The one-dimensional soft-Coulomb model of H₂

Two electrons on a continuous line repel by w(r) = 1/√(r² + 0.25), in atomic units. Fixed nuclei of charges 1 and 1 at x = −2.5 and 2.5 attract each with v(x) = −1/√((x + 2.5)² + 0.25) − 1/√((x − 2.5)² + 0.25). E is the lowest singlet, and E′ the lowest triplet. Nuclear repulsion is not included.

Bounds, including those on v, orbital energies and Onsager's cost, are rounded outwards (lower ones down, upper ones up). Tabulated gaps come from the printed numbers.

Cutting the line at ±8 with Neumann conditions can only lower E, and v ≥ −0.277 outside. With one or two electrons out there, their repulsion dropped and the rest bounded as below, the energy is at least −1.391 − 0.277 = −1.668 or −2 × 0.277 = −0.554. So a lower bound for |x| < 8 holds on the whole line, up to −1.668.

At the nuclei, v(2.5) = −1/√25.25 − 2 = −2.199. Inside the cuts, orbitals 1 to 4 have energies of at least −1.391, −1.372, −0.645, −0.461. Dropping w gives E ≥ −2 × 1.391 = −2.782.

Onsager: w is positive definite, so the two electrons with countercharges 0.6 and 0.6 at −2.5 and 2.5 have energy ≥ 0, self-terms included. In place of their repulsion, v becomes −0.4/√((x + 2.5)² + 0.25) − 0.4/√((x − 2.5)² + 0.25), at a cost of ½(2 + 0.6² + 0.6²)w(0) + 0.36w(5) ≤ 2.792. The new levels inside the cuts give E ≥ −2 × 0.487 − 2.792 = −3.766, worse than dropping w.

A preliminary trial state gives E ≤ −2.55. Bazley's inequality w ≥ P[P(w + c)⁻¹P]⁻¹P − c holds for any projection P and shift c > 0. If P keeps the orbital products with energy under the cutoff −2.55 + c, all others stay at or above −2.55, and a finite matrix gives the bound. For the orbitals (1,1) alone, ⟨w⟩ ≈ 0.708 would become 1/0.8305 − 0.7 ≈ 0.504 at c = 0.7. The cutoff −1.85 keeps six singlets and gives −2.551. The final trial state's main configurations in the first eight orbitals have these uncertified weights.
orbitals | energy | in that matrix's lowest state | in the final trial state
(1,1) | −2 × 1.391 = −2.782 | 0.5208 | 0.5194
(2,2) | −2 × 1.372 = −2.744 | 0.4754 | 0.4761
(1,3) | −1.391 − 0.645 = −2.036 | 0.0038 | 0.0039
(2,4) | −1.372 − 0.461 = −1.833 | left out | 0.0005
all others | – | under 0.0005 | 0.0001

Rayleigh–Ritz with walls at ±8 gives upper bounds, and gaps are relative to w's effect, 0.231.
c | cutoff | Neumann states | lower | upper | gap | time
0.7 | −1.85 | 6 | −2.5510 | −2.5498 | 0.52% | 40 ms
1.5 | −1.05 | 17 | −2.550779 | −2.550731 | 0.021% | 40 ms
3 | 0.45 | 52 | −2.550773 | −2.550760 | 0.0056% | 40 ms
Neumann cuts at ±3 give −3.049 inside but only −3.233 outside, and walls there give −1.458. Neumann cuts at ±5 give −2.565 inside and −1.922 outside, and walls there give −2.537. Altogether −2.550773 ≤ E ≤ −2.550760. Even without w, the enclosures of the orbital energies would leave a gap of 4.4×10⁻⁶.

The same method encloses the other state.
state | bound without w (inside the cuts) | main orbitals and weight | lower | upper | minus E
lowest triplet | −2.763 | (1,2), over 99% | −2.550546 | −2.550531 | [0.000214, 0.000242]

Moving the two nuclei gives:
distance | nuclear repulsion | that plus E | E′ − E (≥ 0 by Lieb–Mattis)
4 | w(4) = 0.2481 | [−2.35178, −2.35177] | [0.00252, 0.00254]
4.5 | w(4.5) = 0.2209 | [−2.35158, −2.35157] | [0.00076, 0.00078]
5 | w(5) = 0.1990074 | [−2.351766, −2.351752] | [0.000214, 0.000242]
5.5 | w(5.5) = 0.1811 | [−2.35196, −2.35195] | [0.00005, 0.00007]
6.5 | w(6.5) = 0.1534 | [−2.35220, −2.35219] | [0, 0.00001]